A ring of 12 squares around 1/10 of a flux quantum

· A B C · ·
· D ○ E F G
H I J K L ·

A flux f = 1/10 threads the hole ○, and the lettered unit squares are field-free, with Neumann walls. Bound the lowest eigenvalue λ₁ of the continuum magnetic Laplacian.

Bounds, including those on the difference between two levels, are rounded outwards (lower ones down, upper ones up). Gaps and that difference come from the printed bounds.

For an upper bound, let ψ have constant modulus, and let its phase change only across the strips from the hole to the outside: B, D and J of length 1; EFG of length 3. They add like resistors, to Σ1/length = 10/3, so λ₁ ≤ (π/5)²/(12×10/3) ≤ 0.00987.

From below, split ψ into its means on the squares and a remainder, which costs at least π². That gives 1/λ₁ ≤ 1/a + 1/π², where a is the lowest level of the squares' graph Laplacian, with the phase π/5 on IJ. Less 0.00422, that matrix has these Gaussian pivots:

square | neighbours | diagonal | pivot
A | B D | 1.99578 | 1.996
B | A C | 1.99578 | 1.495
C | B E | 1.99578 | 1.327
D | A I | 1.99578 | 1.242
E | C F K | 2.99578 | 2.191
F | E G L | 2.99578 | 2.539
G | F | 0.99578 | 0.602
H | I | 0.99578 | 0.996
I | D H J | 2.99578 | 1.162
J | I K | 1.99578 | 1.135
K | E J L | 2.99578 | 1.353
L | F K | 1.99578 | 8.0×10⁻⁵

All 12 are positive, so a > 0.00422 and λ₁ ≥ 0.00421. On Crouzeix–Raviart triangles of diameter h:

h | edges | Liu's bound | linear Ritz | gap/Ritz | time
1 | 83 | 0.00480 | 0.00642 | 25% | 10 ms
1/2 | 310 | 0.00519 | 0.00584 | 11% | 20 ms
1/4 | 1196 | 0.00536 | 0.00563 | 4.8% | 40 ms
1/8 | 4696 | 0.00544 | 0.00555 | 2.0% | 0.2 s

Given Liu's bound on a higher level, Lehmann–Goerisch with quartic elements encloses two.

f | graph bound | given | λ₁ | λ₂ | strips' bound
1/10 | 0.00421 | λ₃ ≥ 0.628 | 0.005490 to 0.005491 | 0.3125 to 0.3126 | π²/1000 ≤ 0.00987
1/5 | 0.0165 | λ₃ ≥ 0.636 | 0.02164 to 0.02165 | 0.2812 to 0.2813 | π²/250 ≤ 0.0395
3/10 | 0.0362 | λ₃ ≥ 0.643 | 0.04730 to 0.04732 | 0.2384 to 0.2385 | 9π²/1000 ≤ 0.0889
2/5 | 0.0605 | λ₃ ≥ 0.648 | 0.07915 to 0.07916 | 0.1937 to 0.1939 | 2π²/125 ≤ 0.158
9/20 | 0.0714 | λ₃ ≥ 0.649 | 0.09373 to 0.09375 | 0.1757 to 0.1758 | 81π²/4000 ≤ 0.200
1/2 | 0.0764 | λ₃ ≥ 0.65 | 0.1004 to 0.1005 | 0.1677 to 0.1678 | π²/40 ≤ 0.247

At f = 1/2 they avoid crossing by 0.0672 to 0.0674, and the lower quartic state has these probabilities, in percent and uncertified:

   ·  0.3  2.8  7.6    ·    ·
   ·  0.8    ○ 11.3 15.7 19.0
 3.5  3.7  7.4 12.3 15.6    ·